Glauber dynamics of a lattice gas on the square–octagon lattice

Every site of the square–octagon lattice (each site has 2 square bonds and 1 linking bond) has a particle (●) or none (○). A configuration's weight has a factor 3 per bond with both ends occupied and 1/4 per particle. At rate 1 each site is redrawn given the rest. Bound the generator's least nonzero decay rate Δ, for all large periodic systems whose sides are multiples of 6 cells.

All bounds and ranges are rounded outwards (lower limits down, upper ones up). The percentage width comes from the printed bounds.

Dobrushin's bound. A one-site difference between two coupled copies heals at rate 1. It spreads to a neighbour no faster than its influence, the total variation by which it changes that neighbour's law. So Δ ≥ 1 − Σ influence. Throughout, outside neighbours are treated as independent, even if shared or adjacent, which only adds cases. A site's law, as one neighbour (the partner) changes, with one row for each value of its odds:
other neighbours | odds ●:○ without the partner | P(●) if the partner is ●, ○ | influence
square bond:
square ●, linking ● | 9:4 | 27/31, 9/13 | 72/403
square ●, linking ○ | 3:4 | 9/13, 3/7 | 24/91
square ○, linking ○ | 1:4 | 3/7, 1/5 | 8/35
linking bond:
square ●● | 9:4 | 27/31, 9/13 | 72/403
square ●○ | 3:4 | 9/13, 3/7 | 24/91
square ○○ | 1:4 | 3/7, 1/5 | 8/35
Here 1 − (2·24/91 + 1·24/91) gives Δ ≥ 19/91.

Pairs. Minus the generator is a sum H of projectors hₓ = 1 − (conditional average over site x), which commute unless adjacent, so H² ≥ H + Σ{h,h′} over bonds. Also {h,h′} ≥ −c(h + h′), with c the two sites' maximal correlation given the rest. The largest distinct values:
bond | their odds without each other | joint weights | c²
square | 3:4, 3:4 | [[27,12], [12,16]] | 288²/(39·28·39·28) = 576/8281
linking | 3:4, 3:4 | [[27,12], [12,16]] | 288²/(39·28·39·28) = 576/8281
So the largest c on each bond equals the largest influence, and this gains nothing on Dobrushin.

The coefficient of h may depend on the other sites, which h leaves alone. An exact check shows {h,h′} + ah + a′h′ ≥ 0 with these a, listed by the site's odds without its partner, for partner ●, ○:
square bond: 9:4 → 0.24, 0.16; 3:4 → 0.29, 0.25; 1:4 → 0.24, 0.24
linking bond: 9:4 → 0.24, 0.16; 3:4 → 0.29, 0.25; 1:4 → 0.24, 0.24
Over its bonds, a site's a add up to 2·0.24 + 0.24 = 0.72 amid square ●●, linking ●; 0.16 + 0.29 + 0.29 = 0.74 amid square ●○, linking ●; 2·0.29 + 0.16 = 0.74 amid square ●●, linking ○; 0.25 + 0.24 + 0.25 = 0.74 amid square ●○, linking ○; 2·0.25 + 0.24 = 0.74 amid square ○○, linking ●; 2·0.24 + 0.24 = 0.72 amid square ○○, linking ○. The largest possible sum is 0.74, so Δ ≥ 0.26.

Clusters. A semidefinite program shares the products in H² among the bonds and the connected sets of k sites, so that each set's Σb{h,h′} + Σah is ≥ 0 for every boundary. Then Δ ≥ 1 − Σa, summed over the sets that contain a site.
k | shapes | boundary cases | Δ ≥ (each a constant) | Δ ≥ (each a depends on the neighbours) | unknowns in the latter | seconds
2 | 2 | 12 | 0.208 | 0.281 | 12 | 0.03
3 | 2 | 42 | 0.233 | 0.297 | 49 | 0.1
4 | 5 | 114 | 0.267 | 0.312 | 112 | 1
5 | 6 | 306 | 0.276 | 0.316 | 240 | 25
Without the positive products of non-neighbours, k = 5 gives 0.297.

Upper bound. Δ ≤ ⟨H²⟩/⟨H⟩ for any test function. Take Σεₓuₓ, with u = 1, 0 on ●, ○ and ε of one sign. With dₓ = hₓuₓ, the ratio is 1 + 2Σ_bonds Re(ε*ε′)⟨dd′⟩/Σ_sites |ε|²⟨d²⟩. Each average lies between its extremes over all boundary conditions of a surrounding patch:
patch | ⟨d²⟩ | ⟨dd′⟩ square | ⟨dd′⟩ linking | Δ ≤
6 sites (0.01 s) | 0.165 to 0.204 | −0.0482 to −0.0346 | −0.0487 to −0.0332 | 0.499
10 sites (0.01 s) | 0.174 to 0.198 | −0.0469 to −0.0371 | −0.0462 to −0.0366 | 0.441
14 sites (0.03 s) | 0.177 to 0.195 | −0.0449 to −0.0385 | −0.0445 to −0.0382 | 0.410
20 sites (1 s) | 0.18 to 0.191 | −0.0436 to −0.0394 | −0.0431 to −0.039 | 0.384
Per cell, the last is 1 + (−8·0.0394 − 4·0.039)/(4·0.191). So 0.316 ≤ Δ ≤ 0.384, a width of 18% of the upper bound.